The Hartree–Fock weight in formaldehyde oxide, from energy moments

Formaldehyde oxide, H₂COO, has a symmetric H₂C–O unit in the yz plane, with z pointing from C to O, and O′ turned about z by τ from the +y side. It has C–H = 1.09 Å, C–O = 1.26 Å, O–O′ = 1.32 Å, ∠HCO = 117°, ∠COO′ = 120° and τ = 0°. Ĥ is the Coulomb Hamiltonian of 14 electrons (10 more are frozen) in 10 orbitals: 6a′² 7a′² 8a′² 1a″² 9a′² 10a′² 2a″² of Hartree–Fock (RHF) in cc-pVDZ, and the lowest 3 of the 5 virtual combinations closest to the STO-3G space. Its rounded integrals define a finite-basis problem, not the continuum one. Energies are in mEh, with totals counted from E(RHF) = −188.565 Eh. The Fock levels are 6a′ −912 (38% on C), 7a′ −767 (38% on O), 8a′ −711 (30% on O′), 1a″ −670 (65% on O), 9a′ −577 (37% on O), 10a′ −408 (89% on O′), 2a″ −375 (76% on O′), 3a″ 139 (62% on C), 11a′ 467 (50% on O′) and 12a′ 499 (55% on H). Percentages are uncertified weights of orbitals on sets of like atoms and, below, of vectors in excitations i → a of the RHF determinant (only the largest are listed).

ψ is the lowest of 2528 ¹A′ states (in Cs), with energy E₀. Bound w = |⟨Φ|ψ⟩|², for the RHF determinant Φ, from its Lanczos coefficients a_k (diagonal) and b_k, which encode its energy moments, and a sharp floor under the second level. Bounds are rounded outwards. Widths are taken from the printed bounds; other table entries, intermediate steps and diagnostics use unrounded values.

As exceptions, (V/D)², the share of the variance and the share of the slack come from the printed numbers.

The second ¹A′ level (72% 2a″ → 3a″), rounded down, is β = 155. A verified Cholesky factorization of Ĥ − β plus a rank-one term proves that only ψ lies below it (this step needs the whole matrix, and is not timed below). So w is Φ's whole weight below 155. These are the heaviest excitations in ψ, each with the norm V and mean energy D of its part of ĤΦ, and the first-order weight (V/D)² (all uncertified):
excitation | coupling V | energy D | (V/D)² | weight in ψ
2a″² → 3a″² | 89 | 859 | 0.011 | 0.025
2a″ → 3a″ | 0 | – | 0 | 0.017
1a″ 2a″ → 3a″² | 70 | 899 | 0.0061 | 0.014
1a″² → 3a″² | 121 | 1046 | 0.013 | 0.0096
9a′ 2a″ → 3a″ 11a′ | 50 | 945 | 0.0028 | 0.0040

Their V² make up 32% of the variance, b₁² = 307.48². With a₁ = 0, Cantelli's inequality gives w ≥ 155²/(155² + 307.48²) ≈ 0.202. Next, a₂ = 1454.10, so the Ritz values are 727.05 ∓ √(727.05² + 307.48²) = −62.35 and 1516.45. As E₀ is below the first, averaging (Ĥ − 1516.45)² in Φ gives w ≤ (307.48² + 1516.45²)/1578.80² ≈ 0.961 (Gauss). For the other side, the pivots of the Lanczos matrix minus β start from d₁ = −155, with d₂ = 1454.10 − 155 + 307.48²/155 = 1909.1. Closing the chain with a* = β + b₂²/d₂ = 155 + 671.98²/1909.1 = 391.5 makes β an eigenvalue, with the levels −131.1, 155 and 1821.7 (Gauss–Radau) and the lowest eigenvector (1, −0.4263, 0.5482). No spectrum with these moments has less weight below β (Chebyshev–Markov–Stieltjes), so w ≥ 1/(1 + 0.4263² + 0.5482²) ≈ 0.674.

Repeating this for 10 steps (52 ms to find a_k and b_k), the lowest levels also enclose E₀ (Lehmann, Ritz). The last column uses the uncertified w = 0.90039:
k | a_k | b_k | d_k | a* | E₀ ≥ | E₀ ≤ | w ≥ | w ≤ | width/(1 − w)
1 | 0 | 307 | −155 | −455 | −610.0 | 0 | 0.202 | 1 | 8.0
2 | 1454 | 672 | 1909 | 392 | −131.1 | −62.3 | 0.674 | 0.961 | 2.9
3 | 1957 | 1201 | 1566 | 1077 | −94.8 | −72.4 | 0.815 | 0.942 | 1.3
4 | 2647 | 1435 | 1571 | 1466 | −86.3 | −76.8 | 0.862 | 0.929 | 0.67
5 | 3544 | 1900 | 2078 | 1893 | −83.1 | −78.6 | 0.883 | 0.921 | 0.38
6 | 4226 | 2523 | 2333 | 2883 | −82.1 | −79.5 | 0.891 | 0.915 | 0.24
7 | 5357 | 2347 | 2474 | 2382 | −81.5 | −80.1 | 0.897 | 0.911 | 0.14
8 | 4107 | 2060 | 1725 | 2614 | −81.21 | −80.51 | 0.8991 | 0.9073 | 0.082
9 | 4132 | 1996 | 1518 | 2779 | −81.14 | −80.78 | 0.8999 | 0.9045 | 0.046
10 | 3983 | 1767 | 1204 | 2747 | −81.11 | −80.96 | 0.9002 | 0.9023 | 0.021

At k = 3, 67% of the slack is in the lower bound, whose spectrum puts 0.15 at 155. The true second level has 0.032, and the heaviest excited levels have 0.032 at 156 (72% 2a″ → 3a″), 0.0029 at 431 (59% 1a″ → 3a″) and 0.022 at 511 (33% 2a″² → 3a″²), uncertified. Lowering β to 37 or −34 would leave w ≥ 0.585 or 0.144. Knowing E₀ = −81.09 would give Eckart's w ≥ 155/236.09 ≈ 0.656, and Gordon's w ≤ 1/(1 + (81.09/307.48)²) ≈ 0.935, and then [0.864, 0.917] at k = 2, [0.888, 0.909] at k = 3 and [0.8963, 0.9054] at k = 4.

Varying C–O, with new orbitals each time:
C–O | b₁ | a₂ | b₂ | β | w ≥ (Cantelli) | w at k = 2 | w later | heaviest excitation
1.10 Å | 305 | 1535 | 590 | 215 | 0.332 | [0.807, 0.965] | [0.9372, 0.9417] at k = 7 | 1.0% 1a″² → 3a″²
1.26 Å | 307 | 1454 | 672 | 155 | 0.202 | [0.674, 0.961] | [0.8999, 0.9045] at k = 9 | 2.5% 2a″² → 3a″²
1.50 Å | 354 | 1441 | 790 | 96 | 0.068 | [0.447, 0.949] | [0.8578, 0.8621] at k = 11 | 6.1% 2a″² → 3a″²
1.70 Å | 395 | 1343 | 815 | 23 | 0.003 | [0.215, 0.931] | [0.7972, 0.8014] at k = 13 | 8.9% 2a″² → 3a″²
2.00 Å | 488 | 1323 | 972 | −112 | none | [0.007, 0.903] | [0.6672, 0.6711] at k = 14 | 14% 2a″² → 3a″²

So w falls at each step from 1.10 Å to 2.00 Å.